Handy–Bessis bounds for the potential 1/r − 2r + r² (five dimensions, ℓ = 1)

A particle in five dimensions has H = p² + V(r), with V = 1/r − 2r + r² and ħ = 2m = 1. Its angular momentum is ℓ = 1. Bound the lowest level of this sector, E₀.

Bounds, including derived ones, are rounded outwards (lower ones down, upper ones up). Widths and widening factors come from the printed numbers.

The reduced radial function u obeys −u″ + Uu = Eu, with U = 6r⁻² + r⁻¹ − 2r + r², and vanishes at the origin like r³. The lowest state has no node, so μₜ = ∫rᵗ Gu dr, with G = r³, are the moments of a positive measure. For a test function Gh, (H − E)Gh = GR with
  R = −h″ − 6r⁻¹h′ + (r² − 2r + r⁻¹ − E)h.
At E = E₀, ∫GRu dr = 0. Taking h = rᵗ gives
  μₜ₊₂ − 2μₜ₊₁ − Eμₜ + μₜ₋₁ − t(t + 5)μₜ₋₂ = 0
With μ₀ = 1, in terms of E, μ₁ and μ₋₁,
  μ₂ = E + 2μ₁ − μ₋₁
  μ₃ = −1 + 2E + 4μ₁ + Eμ₁ + 4μ₋₁
  μ₄ = 12 + 4E + E² + 7μ₁ + 4Eμ₁ + 8μ₋₁ − Eμ₋₁
  μ₅ = 24 + 6E + 4E² + 36μ₁ + 12Eμ₁ + E²μ₁ + 17μ₋₁ + 2Eμ₋₁

Their Hankel matrix must be positive, also when weighted by r⁻¹. For instance,
  μ₂ − μ₁² = E + 2μ₁ − μ₋₁ − μ₁² ≥ 0
  μ₁μ₃ − μ₂² = −E² − μ₁ − 2Eμ₁ + 2Eμ₋₁ + Eμ₁² + 8μ₁μ₋₁ − μ₋₁² ≥ 0
Where that fails, some h has R > 0, which the integral above forbids at E₀. At E = 2.7,
  h = r² − 7r + 13
  h′ = 2r − 7
  h″ = 2
  R = r⁴ − 9r³ + 24.3r² − 6.1r − 56.1 + 55r⁻¹
R is positive for r > 0, with minimum 0.12 at r ≈ 3.47. As h > 0 too, the local energy E + R/h exceeds E, and E₀ > 2.7 (Barta).
At E = 3.72,
  h = r⁶ − 22r⁵ + 195.5r⁴ − 880r³ + 2026r² − 1992r + 256.5
  h′ = 6r⁵ − 110r⁴ + 782r³ − 2640r² + 4052r − 1992
  h″ = 30r⁴ − 440r³ + 2346r² − 5280r + 4052
  R = r⁸ − 24r⁷ + 235.78r⁶ − 1188.16r⁵ + 2970.74r⁴ − 1474.9r³ − 11214.22r² + 30043.24r − 31310.18 + 12208.5r⁻¹
R is positive for r > 0, with minimum 0.83 at r ≈ 2.64. Here h changes sign at r ≈ 0.150 and 3.94. Kept only where h < 0, so that hR < 0, the test function is a trial state of energy below E, so E₀ < 3.72.
The table has the best bounds found as more moments are used, each with an exactly checked h. Diagonalization guides the search for E. The interval's width is relative to the first excitation energy in this sector, E₁ − E₀ ≈ 3.24.

moments up to | matrix size | E₀ | width | seconds
r² | 2 | ≥ −0.2 | — | 0.02
r⁴ | 3 | ≥ 2.7 | — | 0.02
r⁶ | 4 | [3.27, 5.7] | 0.75 | 0.03
r⁸ | 5 | [3.42, 3.70] | 0.086 | 0.03
r¹⁰ | 6 | [3.602, 3.70] | 0.030 | 0.04
r¹² | 7 | [3.614, 3.635] | 0.0065 | 0.05
r¹⁴ | 8 | [3.6217, 3.6250] | 0.0010 | 0.05
r¹⁶ | 9 | [3.62386, 3.6247] | 2.6×10⁻⁴ | 0.07
r²⁰ | 11 | [3.623977, 3.624006] | 9.0×10⁻⁶ | 0.1
r²⁴ | 13 | [3.6239922, 3.62399329] | 3.4×10⁻⁷ | 0.2
r²⁸ | 15 | [3.62399308, 3.62399312] | 1.2×10⁻⁸ | 0.3

With moments up to r⁸: leaving out the matrix weighted by r⁻¹ widens the interval to [1.9, 18.0], by a factor of 58. Any positive factor may multiply both the measure and the test function, which changes the recursion. With moments up to r⁸, and factors scaled to the diagonalized state's size:

factor | E₀ | width
exp(−0.7r) | [3.589, 3.80] | 0.065
exp(−2r) | [3.57, 3.68] | 0.034
exp(−4r) | [3.53, 3.81] | 0.086
exp(−0.15r²) | [3.615, 3.664] | 0.015
exp(−0.4r²) | [3.62383, 3.62435] | 1.6×10⁻⁴
exp(−r²) | ≤ 4.07 | —

With the factor exp(−0.4r²),
  R = −h″ + (1.6r − 6r⁻¹)h′ + (0.36r² − 2r + 5.6 + r⁻¹ − E)h
  0.36μₜ₊₂ − 2μₜ₊₁ + [0.8(2t + 7) − E]μₜ + μₜ₋₁ − t(t + 5)μₜ₋₂ = 0
At E = 3.616,
  h = r⁴ − 16r³ + 64r² + 10r + 290
  h′ = 4r³ − 48r² + 128r + 10
  h″ = 12r² − 96r + 128
  R = 0.36r⁶ − 7.76r⁵ + 63.424r⁴ − 231.944r³ + 364.176r² − 96.16r − 310.64 + 230r⁻¹
R is positive for r > 0, with minimum 0.47 at r ≈ 2.55. Also h > 0, so E₀ > 3.616.
At E = 3.626,
  h = r⁴ + 40r³ − 213.4r² − 270r − 1560
  h′ = 4r³ + 120r² − 426.8r − 270
  h″ = 12r² + 240r − 426.8
  R = 0.36r⁶ + 12.4r⁵ − 148.45r⁴ + 601.56r³ − 1121.7316r² + 981.62r − 361.84 + 60r⁻¹
R is positive for r > 0, with minimum 0.48 at r ≈ 1.79. Here h changes sign at r ≈ 6.35, so E₀ < 3.626.

moments up to | E₀ with this factor | width | seconds
r² | ≥ 3.17 | — | 0.01
r⁴ | [3.52, 3.75] | 0.071 | 0.02
r⁶ | [3.618, 3.6255] | 0.0023 | 0.03
r⁸ | [3.62383, 3.62435] | 1.6×10⁻⁴ | 0.04
r¹⁰ | [3.623987, 3.6239945] | 2.3×10⁻⁶ | 0.05
r¹² | [3.6239925, 3.6239941] | 4.9×10⁻⁷ | 0.06
r¹⁴ | [3.62399305, 3.62399315] | 3.1×10⁻⁸ | 0.07

Together, these bounds put E₀ in [3.62399308, 3.62399312].

Perturbation theory about the Coulomb potential −12/r, whose lowest state is r³ exp(−2r), multiplies that state by 1 + h₁ + h₂ + …, with
  h₁ = (26r − r³)/12
  h₂ = (49865r² − 1405r³ − 3935r⁴ + 72r⁵ + 80r⁶)/23040
Its partial sums, of the terms as rounded, compare with the best bounds on E₀ as follows.

order | energy term | sum | (sum − nearer bound)/(E₁ − E₀)
0 and 1 | 14/3 ≈ 4.667 | 4.667 | 0.32
2 | −4915/2304 ≈ −2.133 | 2.534 | −0.34
3 | ≈ 1.968 | 4.502 | 0.27
4 | ≈ −1.511 | 2.991 | −0.20
5 | ≈ 4.252 | 7.243 | 1.1
6 | ≈ −46.759 | −39.516 | −13

Let E* be the lowest level for ℓ = 2. With test functions r⁴ exp(−0.4r²) h,
  R = −h″ + (1.6r − 8r⁻¹)h′ + (0.36r² − 2r + 7.2 + r⁻¹ − E)h
  0.36μₜ₊₂ − 2μₜ₊₁ + [0.8(2t + 9) − E]μₜ + μₜ₋₁ − t(t + 7)μₜ₋₂ = 0
  μ₂ = (−180 + 25E + 50μ₁ − 25μ₋₁)/9
  μ₃ = (−9225 + 1250E + 520μ₁ + 225Eμ₁ + 550μ₋₁)/81
  μ₄ = (−3600 − 36500E + 5625E² − 93025μ₁ + 22500Eμ₁ + 86000μ₋₁ − 5625Eμ₋₁)/729
At E = 4.9,
  h = r² + 10r + 100
  h′ = 2r + 10
  h″ = 2
  R = 0.36r⁴ + 1.6r³ + 21.5r² − 160r + 222 + 20r⁻¹
R is positive for r > 0, with minimum 3.4 at r ≈ 2.53. Also h > 0, so E* > 4.9.
At E = 5.15,
  h = r² − 7r − 2
  h′ = 2r − 7
  h″ = 2
  R = 0.36r⁴ − 4.52r³ + 18.53r² − 20.55r − 29.1 + 54r⁻¹
R is positive for r > 0, with minimum 0.21 at r ≈ 2.26. Here h changes sign at r ≈ 7.27, so E* < 5.15.
Moments up to r¹⁴ put E* in [5.04859359, 5.04859364], and E* − E₀ in [1.42460047, 1.42460056].